Choosing N-representability conditions beyond P, Q and G: 8 electrons in 6 orbitals of the molecule C#CN(C)N with its C2–N3–N5–H10 dihedral at 120°

The molecule C₃H₆N₂ (SMILES C#CN(C)N, with its heavy atoms numbered from the left), turned about its N3–N5 bond so that the dihedral C2–N3–N5–H10 is 120° (from 50°). Bond lengths in Å: C2–N3 1.34; N3–N5 1.42. We keep 8 electrons in 6 localized RHF/6-31G orbitals, and freeze the other 30. Filled in the mean field: 1 = σ(C2–N3), 2 = σ(N3–N5), 3 = sp(N3), 4 = sp(N5). Empty: 5 = σ*(N3–N5), 6 = σ*(C2–N3).

H = Σ h_pq E_pq + ½ Σ (pq|rs)(E_pq E_rs − δ_qr E_ps), where E_pq = a_p†a_q + b_p†b_q, and a and b annihilate up and down electrons. Our bounds are for this finite model, defined by these rounded integrals, with h_pq = h_qp, (pq|rs) = (qp|rs) = (rs|pq) and all others zero. Repulsion integrals under 15 were replaced by their mean field. All energies are in millihartree.
h11 = −4263, h22 = −4468, h33 = −3805, h44 = −3310, h55 = −3589, h66 = −3066, h12 = −176, h13 = −108, h14 = 27, h15 = −106, h16 = 564, h23 = −89, h24 = −108, h25 = −259, h26 = 46, h34 = −82, h35 = −27, h36 = 11, h45 = 155, h46 = −9, h56 = 4
(11|11) = 786, (11|22) = 458, (11|33) = 549, (11|44) = 265, (11|55) = 466, (11|66) = 729, (22|22) = 736, (22|33) = 509, (22|44) = 498, (22|55) = 697, (22|66) = 467, (33|33) = 685, (33|44) = 300, (33|55) = 515, (33|66) = 554, (44|44) = 736, (44|55) = 528, (44|66) = 268, (55|55) = 712, (55|66) = 479, (66|66) = 729
(12|12) = 21, (13|13) = 49, (15|15) = 23, (16|16) = 174, (23|23) = 33, (24|24) = 28, (25|25) = 191, (26|26) = 21, (35|35) = 29, (36|36) = 31, (45|45) = 34, (56|56) = 26
(11|16) = −44, (11|25) = 127, (11|26) = −31, (11|35) = −16, (11|36) = −22, (11|45) = −18, (11|46) = 15, (22|12) = 29, (22|15) = 36, (22|16) = −109, (22|25) = 17, (22|35) = 21, (22|36) = 17, (22|45) = −35, (33|13) = 38, (33|16) = −129, (33|23) = 29, (33|25) = 142, (33|35) = 16, (33|45) = −25, (33|56) = 24, (44|15) = 25, (44|16) = −35, (44|24) = 30, (44|25) = −138, (44|46) = −21, (55|12) = 20, (55|15) = 28, (55|16) = −120, (55|35) = 17, (55|45) = −27, (66|16) = −43, (66|25) = 135, (66|26) = −23, (66|36) = −17, (66|45) = −20, (66|46) = 15
(12|15) = 19, (12|16) = −17, (12|25) = 15, (12|56) = −17, (13|36) = −26, (15|56) = −20, (16|25) = −57, (23|35) = 28, (24|45) = −27, (26|56) = 20

How cheaply can we bound the energy E of the lowest singlet to within 0.15? The variational 2-RDM (two-electron reduced density matrix) lower bound, or bootstrap, is a semidefinite program. Its unknowns are the one- and two-body moments (expectation values), and it minimizes ⟨H⟩ under conditions that the true state meets. The moments that it finds, the minimizer, need not be those of any state. They can be taken real, and averaged over spin rotations. We start with the sum rules ⟨N⟩ = 8, ⟨E_pq N⟩ = 8⟨E_pq⟩ and ⟨S²⟩ = 0, and with ⟨O†O⟩ ≥ 0 for every O that removes two electrons (the P condition), adds two (Q) or moves one (G). At each step we try further conditions, going on to larger ones, up to a limit, if none gains much. We shortlist them by their results, and from that list keep the cheapest that meets the target, or else the cheapest that gains at least half as much as the best.

For orbital 1, say, α1 = a1†a1, β1 = b1†b1, α1′ = 1 − α1, n1 = E11, m1 = 2 − n1, S1 is its spin, and z1, s1 and d1 project on zero, single and double occupation. A configuration lists the number of electrons in each orbital. The upper bound comes from a trial state, here the lowest singlet eigenvector, at −18732.467. Its main configurations, with their weights rounded down, are 222200 98.2%, 202220 0.94%, 022202 0.47%, 112211 0.15%, 222020 0.05%, 220220 0.03%. Numbers are computed in floating point unless they are called proved. Proved bounds are rounded outwards. Unproved energies and gains can be off by 1 in their last digit, as we round them so that they add up. Working uses the printed numbers, an expectation value given without working uses the unrounded moments, and a 0 may be a small number rounded.

Step 1. P, Q and G give −18733.424, which leaves a gap of 0.957. We show a few of the moments, rounded, in units of 10⁻⁴. We mostly pick ones that differ a lot from the trial state's, or that a test below depends on.
moment | meaning | trial state | minimizer
m1n5 | holes in σ(C2–N3) times electrons in σ*(N3–N5) | 22 | 52
m1n6 | holes in σ(C2–N3) times electrons in σ*(C2–N3) | 210 | 225
m2n6 | holes in σ(N3–N5) times electrons in σ*(C2–N3) | 20 | 47
n5n6 | electrons in σ*(N3–N5) times electrons in σ*(C2–N3) | 18 | 57
E21² | a pair from σ(C2–N3) to σ(N3–N5) | 23 | 56
E51² | a pair from σ(C2–N3) to σ*(N3–N5) | −145 | −345
E51E62 | electrons from σ(C2–N3) to σ*(N3–N5) and from σ(N3–N5) to σ*(C2–N3) | −350 | −241
Against the trial state, the minimizer changes the terms of H that move no electrons by +1.42. Among the others, it saves most on moving two electrons from σ(C2–N3) and σ(N3–N5) to σ*(N3–N5) and σ*(C2–N3) (−0.46), then a pair from σ(C2–N3) to σ*(N3–N5) (−0.46), then a pair from σ(N3–N5) to σ*(C2–N3) (−0.40).
With K = n5 + n6 electrons excited, ⟨K(K − 1)⟩/⟨K⟩ would be 1 for double excitations alone. It is 1.02 in the trial state and 1.23 in the minimizer, whose excitations come in larger bunches.

To find the numbered tests, we scan thousands of simple inequalities at the minimizer, and pick a few that it breaks, favouring short ones with a large estimated gain. For contrast, we sometimes add one that it meets.

Erdahl's T1 condition is ⟨O†O + OO†⟩ ≥ 0 for any sum O of products of three annihilators. The three-body terms cancel.
(1) This tests the amplitude for moving a pair from σ(C2–N3) to σ(N3–N5) with the T1 operators u = a1b1a6, v = a2b2a6 and w = a3b3a6, writing (u,v) for ⟨u†v + vu†⟩.
(u,u) = ⟨α1β1α6 + α1′β1′α6′⟩ = ⟨½ n6 + z1 − ½ m1n6⟩ = ½(126) + 53 − ½(225) = 3.5
(v,v) = ⟨α2β2α6 + α2′β2′α6′⟩ = ⟨½ n6 + z2 − ½ m2n6⟩ = ½(126) + 100 − ½(47) = 139.5
(w,w) = ⟨α3β3α6 + α3′β3′α6′⟩ = ⟨½ n6 + z3 − ½ m3n6⟩ = ½(126) + 7 − ½(20) = 60
(u,v) = ⟨a2†b2†b1a1⟩ = ⟨½ E21²⟩ = ½(56) = 28
(u,w) = ⟨a3†b3†b1a1⟩ = ⟨½ E31²⟩ = ½(32) = 16
(v,w) = ⟨a3†b3†b2a2⟩ = ⟨½ E32²⟩ = ½(44) = 22
For O = 6u − v − w, (O,O) = 36(3.5) + 139.5 + 60 − 12(28) − 12(16) + 2(22) = −158.5, which is impossible. The trial state gives 85. Mixing in 158.5/243.5 ≈ 65% of the trial state would repair it, so alone it can close at most that much of the gap.

T2 is like T1, but for products of a creator followed by two annihilators. Three sets in braces give the orbitals for each of O's three factors. Doublet or quartet limits O to that spin. We can ask that a few orbitals have a positive reduced density matrix, with only the electron numbers and spins that the other orbitals can complete. Its higher moments are new unknowns, shared with any other condition on those orbitals.
A condition's cost is its number of Lagrange multipliers: one for an equation or inequality, and r(r + 1)/2 for each spin block with r rows, which makes 2034 for P, Q and G. Its least eigenvalue is that of its matrix at the current minimizer, in the moments' units, with a row for each distinct product of operators. Its gain is the rise in the bound when we add it and solve again. A density matrix has a row for each allowed state. Higher moments are chosen to make the least eigenvalue as large as possible, even where kept conditions share them.
To search for good orbitals for a type of condition, we estimate the gains of many choices, solve with up to three of the most promising, and list the best. Other candidates may just take the orbitals of a numbered test. In all we solve with 11 conditions, and list 5.
condition | cost | least eigenvalue | gain
(1) alone | 1 | – | 0.083
density matrix of {1,3} | 15 | −0.08 | 0.001
T2 on {2,5}†{1,6}{1,6} | 39 | −3.1 | 0.036
T1 on {6}{1,2,3}{1,2,3} | 51 | −5.1 | 0.111
doublet T2 on {2,5}†{1,6}{2,5} | 136 | −9.3 | 0.171
We keep T1 on {6}{1,2,3}{1,2,3}, and the gap falls to 0.846.

Step 2. The unit is now 10⁻⁵.
moment | meaning | trial state | minimizer
z1 | σ(C2–N3) empty | 489 | 513
m1n5 | holes in σ(C2–N3) times electrons in σ*(N3–N5) | 217 | 544
n5n6 | electrons in σ*(N3–N5) times electrons in σ*(C2–N3) | 182 | 670
S1·S6 | spin correlation of σ(C2–N3) and σ*(C2–N3) | −113 | −115
E51E62 | electrons from σ(C2–N3) to σ*(N3–N5) and from σ(N3–N5) to σ*(C2–N3) | −3504 | −1908
⟨K(K − 1)⟩/⟨K⟩ is 1.28, against 1.02 in the trial state.

(2) An odd number of electrons in σ*(C2–N3) leaves a net spin. With Y = n6 − 1 and T = 2 S1 + S6, Y + 2Tz is odd, so its square is at least 1, and averaging over rotations gives 3Y² + 4T² ≥ 3.
⟨Y²⟩ = ⟨1 − n6 + 2 d6⟩ = 100000 − 1285 + 2(552) = 99819
⟨T²⟩ = ⟨3 s1 + ¾ s6 + 4 S1·S6⟩ = 3(149) + ¾(182) + 4(−115) = 123.5
⟨3Y² + 4T² − 3⟩ = 3(99819) + 4(123.5) − 300000 = −49, which is impossible. The trial state gives 176.

(3) Let T = S2 + S4 + S5, the spin of σ(N3–N5), sp(N5) and σ*(N3–N5), and X = s2 − s4 − s5. If just 2 is singly occupied, X = 1 and a spin is left over, so T² ≥ ¾. Otherwise X ≤ 0. So T² ≥ ¾X.
⟨T² − ¾X⟩ = ⟨(3/2) s4 + (3/2) s5 + 2 S2·S4 + 2 S2·S5 + 2 S4·S5⟩ = (3/2)(15) + (3/2)(137) + 2(−8) + 2(−103) + 2(−1) = 4, so it holds. The trial state gives 10.1.

(4) W = 8 S1·S6 + 3 S1·S2 vanishes unless σ(C2–N3) has an unpaired electron. If only orbital 6 has one too, W ≥ −6, and if only 2 has, W ≥ −9/4. If both have, W is 11/4 in the quartet and −25/4 or ¾ in the doublets. So W ≥ −(25/4) s1.
⟨(25/4) s1 + 8 S1·S6 + 3 S1·S2⟩ = (25/4)(149) + 8(−115) + 3(−54) ≈ −151, which is impossible. The trial state gives 84. So alone it can close at most 151/235 ≈ 64% of the gap.

We solve with 10 conditions, and list 6.
condition | cost | least eigenvalue | gain
(4) alone | 1 | – | 0.019
density matrix of {1,6} | 15 | −0.58 | 0.002
T2 on {1,3,5}†{1}{6} | 27 | −7.9 | 0.009
doublet T2 on {5,6}†{1,2}{5,6} | 136 | −70 | 0.183
doublet T2 on {2,5}†{1,6}{2,5} | 136 | −61 | 0.160
doublet T1 on {1,2}{3,6}{3,5,6} | 136 | −42 | 0.040
We keep doublet T2 on {5,6}†{1,2}{5,6}, and the gap falls to 0.663.

Step 3.
moment | meaning | trial state | minimizer
m1n6 | holes in σ(C2–N3) times electrons in σ*(C2–N3) | 2099 | 2134
m3n6 | holes in sp(N3) times electrons in σ*(C2–N3) | 111 | 243
n5n6 | electrons in σ*(N3–N5) times electrons in σ*(C2–N3) | 182 | 416
E31² | a pair from σ(C2–N3) to sp(N3) | 249 | 313
E61E52 | electrons from σ(C2–N3) to σ*(C2–N3) and from σ(N3–N5) to σ*(N3–N5) | 7744 | 8068

(5) This tests the amplitude for moving a pair from σ(C2–N3) to sp(N3) with the T1 operators u = a1b1a6, v = a3b3a6, w = a1a2b5 and x = a1b2a5.
(u,u) = ⟨α1β1α6 + α1′β1′α6′⟩ = ⟨½ n6 + z1 − ½ m1n6⟩ = 58
(v,v) = ⟨α3β3α6 + α3′β3′α6′⟩ = ⟨½ n6 + z3 − ½ m3n6⟩ = 581
(w,w) = ⟨α1α2β5 + α1′α2′β5′⟩ = ⟨½ n5 + ¼ m1m2 − ¼ m1n5 − ¼ m2n5 + ⅓ S1·S2 − ⅓ S1·S5 − ⅓ S2·S5⟩ = 167
(x,x) = ⟨α1β2α5 + α1′β2′α5′⟩ = ⟨½ n5 + ¼ m1m2 − ¼ m1n5 − ¼ m2n5 − ⅓ S1·S2 + ⅓ S1·S5 − ⅓ S2·S5⟩ = 175
(u,v) = ⟨a3†b3†b1a1⟩ = ⟨½ E31²⟩ = 157
(u,w) = ⟨−a6†b1†b5a2⟩ = ⟨−⅙ E12E65 − ⅓ E62E15⟩ = −55
(u,x) = ⟨a6†b1†b2a5⟩ = ⟨⅓ E12E65 + ⅙ E62E15⟩ = 53
(v,w) = 0
(v,x) = 0
(w,x) = ⟨−a2†b5†b2a5⟩ = ⟨⅔ S2·S5⟩ = −74
For O = 15u − 4v + 3w − 3x, (O,O) = 225(58) + 16(581) + 9(167) + 9(175) − 120(157) + 90(−55) − 90(53) − 24(0) + 24(0) − 18(−74) = −1804, which is impossible. The trial state gives 2518.

T2′ extends T2 by letting each of its two squares add its own single annihilators, on any of the same orbitals, to O. Braces limit O to some orbitals.
We solve with 26 conditions, and list 11.
condition | cost | least eigenvalue | gain
(5) with any coefficients | 10 | −6.9 | 0.010
quartet T2 on {1,2,6} | 45 | −11 | 0.036
T2′ on {1,6} | 81 | −0.28 | 0.000
density matrix of {1,2,6} | 91 | −2.7 | 0.104
T2 on {1,2,6}†{1}{2,6} | 99 | −10 | 0.025
doublet T2 on {2,5}†{1,6}{2,5} | 136 | −38 | 0.024
T1 on {1,3,5,6} | 220 | −20 | 0.066
T2 on {1,2,6}†{1}{1,3,5,6} | 276 | −22 | 0.043
density matrix of {1,2,5,6} | 507 | −3.7 | 0.495
quartet T2 on {1,2,3,5}†{1,3,5,6}{2,3,5,6} | 820 | −46 | 0.341
T1 on {1,2,3,5,6} | 875 | −32 | 0.162
The last addition has cut the gain of doublet T2 on {2,5}†{1,6}{2,5} from 0.160 to 0.024. We keep the density matrix of {1,2,5,6}, and the gap falls to 0.168.

Step 4.
moment | meaning | trial state | minimizer
m3n5 | holes in sp(N3) times electrons in σ*(N3–N5) | 141 | 205
m4n6 | holes in sp(N5) times electrons in σ*(C2–N3) | 3 | 42
n5n6 | electrons in σ*(N3–N5) times electrons in σ*(C2–N3) | 182 | 265
E52² | a pair from σ(N3–N5) to σ*(N3–N5) | −19437 | −19497
E61² | a pair from σ(C2–N3) to σ*(C2–N3) | −13858 | −13911
Against the trial state, the minimizer changes the terms of H that move no electrons by +0.495. Among the others, it saves most on moving a pair from σ(N3–N5) to σ*(N3–N5) (−0.116), then a pair from σ(C2–N3) to σ*(C2–N3) (−0.092), then an electron from sp(N3) to σ*(C2–N3) (−0.072).

We solve with 11 conditions, and list 6.
condition | cost | least eigenvalue | gain
quartet T2 on {3,4,6} | 45 | −3.2 | 0.004
doublet T2 on {1,2,3}†{2,3}{3,6} | 231 | −2.1 | 0.000
density matrices of {1,3,4}, {2,3,6} and {3,4,6} | 273 | −1.1 | 0.037
T2 on {3,6}†{3,6}{1,2,5,6} | 570 | −4.9 | 0.008
quartet T2 on {1,2,3,5}†{1,3,5,6}{2,3,5,6} | 820 | −15 | 0.045
doublet T1 on {2,3,4,5,6} | 820 | −6.7 | 0.003
We keep the density matrices of {1,3,4}, {2,3,6} and {3,4,6}, and the gap falls to 0.131.

These four additions cost 967, and meet the target. Leaving out each addition in turn would lose 0.000, 0.000, 0.505 and 0.037. So doublet T2 on {5,6}†{1,2}{5,6}, the costliest that the target can spare, could now be dropped, which would save 136 and leave a gap of 0.131. For comparison, P, Q and G would leave 0.336 with all of T1 at a cost of 2695, or 0.006 with all of T2′ at a cost of 30201.

For the conditions that we kept, the Lagrange multipliers write H as a constant plus terms with nonnegative expectation values (a sum-of-squares certificate, too long to print). Rounding them and the trial state, checking in exact arithmetic and rounding the result outwards proves −18732.599 ≤ E ≤ −18732.467.
Evaluating the certificate in the trial state shows where the remaining gap is, rounded so as to add up: 0.015 in P, 0.026 in Q, 0.050 in G, 0.024 in the density matrix of {1,2,5,6} and 0.016 in the density matrices of {1,3,4}, {2,3,6} and {3,4,6}. The other conditions have under 0.001 each.